Lowest level of a quantum-well structure with 100 meV barriers

In this cross-section the outer rectangles reach to infinity. The inner columns are 3, 3 and 8 nm wide, and the inner rows, from the top, 8 and 8 nm high.

  1    2    3    4    5
  6   [7]   8    9   10
 11  [12] [13] [14] [15]
 16  [17]  18  [19]  20

Brackets mark the well material, with V = 0 and effective mass m = 0.06. Elsewhere V = 100 meV and m = 0.067. Bound the lowest level E of −∇·c∇ + V in the plane, where c = (38.1/m) meV·nm², and its binding energy below the continuum of the quantum wells. Where is the coarse lower bound's slack?

Bounds, including those on the binding energy, are rounded outwards (lower ones down, upper ones up). Gaps and binding energies come from the printed bounds.

In meV and nm, c = 635.0 in the well and 568.7 outside. Motion along any one column or row costs at least that line's one-dimensional lowest level ε.

line | well widths | ε ≥
column 1, 6, 11, 16 | no well | 100
column 2, 7, 12, 17 | unbounded | 0
column 3, 8, 13, 18 | 8 nm | 33.8
column 4, 9, 14, 19 | unbounded | 0
column 5, 10, 15, 20 | 8 nm | 33.8
row 1, 2, 3, 4, 5 | no well | 100
row 6, 7, 8, 9, 10 | 3 nm | 73.9
row 11, 12, 13, 14, 15 | unbounded | 0
row 16, 17, 18, 19, 20 | 3 nm and 8 nm | 32.1

The outermost lines put the continuum's edge between 32.1830 and 32.1831. With ε as the potential along the other axis, and the smaller c throughout, the adiabatic bound is E ≥ 18.2 by columns and 22.1 by rows. Hard walls around an 8 nm strip give E ≤ 635.0×π²/64 ≤ 98.0, too high to show binding.

Hersch's method gives each shared border its own number p, and adds p∫ψ² over that border to the energy on one side and −p∫ψ² on the other, which changes nothing in total. Each rectangle then separates into intervals with these Robin coefficients at their ends (c∂ψ/∂n + pψ = 0), and E is at least the lowest rectangle's level. The table gives each interval's two coefficients and its ground state, with rounded constants and coordinates measured within the rectangle, and adds up the exact levels, each rounded down.

rectangle | x ends: ground state | y ends: ground state | level ≥
1 | (open, −90): exp(0.158x) | (−180, open): exp(−0.317y) | 100 − 14.3 − 57.0 = 28.7
2 | (90, 55): cos(0.281x − 0.51) | (−255, open): exp(−0.448y) | 100 + 44.9 − 114.4 = 30.5
3 | (−55, 20): cosh(0.160(3−x) + 0.22) | (−180, open): exp(−0.317y) | 100 − 14.5 − 57.0 = 28.5
4 | (−20, 15): cosh(0.0456(8−x) + 0.66) | (−200, open): exp(−0.352y) | 100 − 1.2 − 70.4 = 28.4
5 | (−15, open): exp(−0.0264x) | (−200, open): exp(−0.352y) | 100 − 0.4 − 70.4 = 29.2
6 | (open, −185): exp(0.325x) | (−85, 180): sinh(0.137(8−y) + 0.46) | 100 − 60.2 − 10.7 = 29.1
7 | (185, 15): cos(0.290x − 0.79) | (−130, 255): sinh(0.199(8−y) + 0.54) | 53.3 − 25.2 = 28.1
8 | (−15, −20): cosh(0.144x − 0.18) | (−185, 180): cosh(0.325(8−y) + 2.1) | 100 − 11.9 − 60.3 = 27.8
9 | (20, 25): cos(0.0968x − 0.35) | (−210, 200): cosh(0.369(8−y) + 1.9) | 100 + 5.3 − 77.6 = 27.7
10 | (−25, open): exp(−0.0440x) | (−200, 200): exp(−0.352y) | 100 − 1.1 − 70.4 = 28.5
11 | (open, −220): exp(0.387x) | (40, 85): cos(0.152y − 0.43) | 100 − 85.2 + 13.0 = 27.8
12 | (220, −90): sin(0.126x + 0.35) | (55, 130): cos(0.169y − 0.47) | 10.0 + 18.1 = 28.1
13 | (90, −45): cos(0.113x − 0.90) | (55, 185): sin(0.182(8−y) + 0.56) | 8.0 + 21.0 = 29.0
14 | (45, 35): cos(0.120x − 0.53) | (30, 210): sin(0.171(8−y) + 0.48) | 9.1 + 18.4 = 27.5
15 | (−35, open): exp(−0.0551x) | (130, 200): cos(0.216y − 0.76) | −2.0 + 29.6 = 27.6
16 | (open, −195): exp(0.343x) | (open, −40): exp(0.0703y) | 100 − 66.9 − 2.9 = 30.2
17 | (195, −35): cos(0.231x − 0.93) | (open, −55): exp(0.0866y) | 33.7 − 4.8 = 28.9
18 | (35, −160): cosh(0.338x + 0.18) | (open, −55): exp(0.0967y) | 100 − 64.9 − 5.4 = 29.7
19 | (160, 155): cos(0.214x − 0.87) | (open, −30): exp(0.0472y) | 29.2 − 1.5 = 27.7
20 | (−155, open): exp(−0.273x) | (open, −130): exp(0.229y) | 100 − 42.3 − 29.8 = 27.9

Hence E ≥ 27.5, set by rectangle 14. Subdividing tightens this. Each row below uses the optimal p on its grid for the lower bound, and Rayleigh–Ritz with piecewise biquadratic functions for the upper one. Those end in exponential tails.

parts per inner side | per open side | numbers p | lower | upper | gap/binding | time
1 | 1 | 31 | 27.94 | 31.34 | 107% | 10 ms
2 | 2 | 142 | 28.73 | 29.64 | 29% | 60 ms
4 | 4 | 604 | 28.944 | 29.032 | 2.8% | 70 ms
8 | 8 | 2488 | 28.980 | 28.994 | 0.44% | 0.3 s
16 | 17 | 10676 | 28.9896 | 28.9928 | 0.10% | 1.7 s

It binds by 3.1902 to 3.1935 meV (the table divides by the first), where the adiabatic bound allows 10.1 and the certificate 4.7.

With undivided rectangles, the best p makes all 20 levels equal, and their Lagrange multipliers act as probabilities. On the best trial state the 20 inequalities have a total slack of 28.9928 − 27.94 ≈ 1.1. The shares, uncertified, are:

rectangle | multiplier | trial probability | slack
19 | 34.1% | 31.9% | 14.0%
14 | 21.9% | 27.3% | 6.4%
15 | 23.6% | 18.0% | 18.4%
13 | 4.9% | 5.9% | 2.4%
20 | 4.3% | 4.5% | 52.2%
18 | 3.5% | 3.8% | 3.9%
12 | 2.1% | 2.5% | 0.4%
17 | 1.4% | 1.7% | 0.3%
9 | 1.1% | 1.4% | 0.1%
10 | 1.7% | 1.3% | 0.8%
8 | 0.3% | 0.4% | 0.5%
the other nine together | 1.1% | 1.3% | 0.6%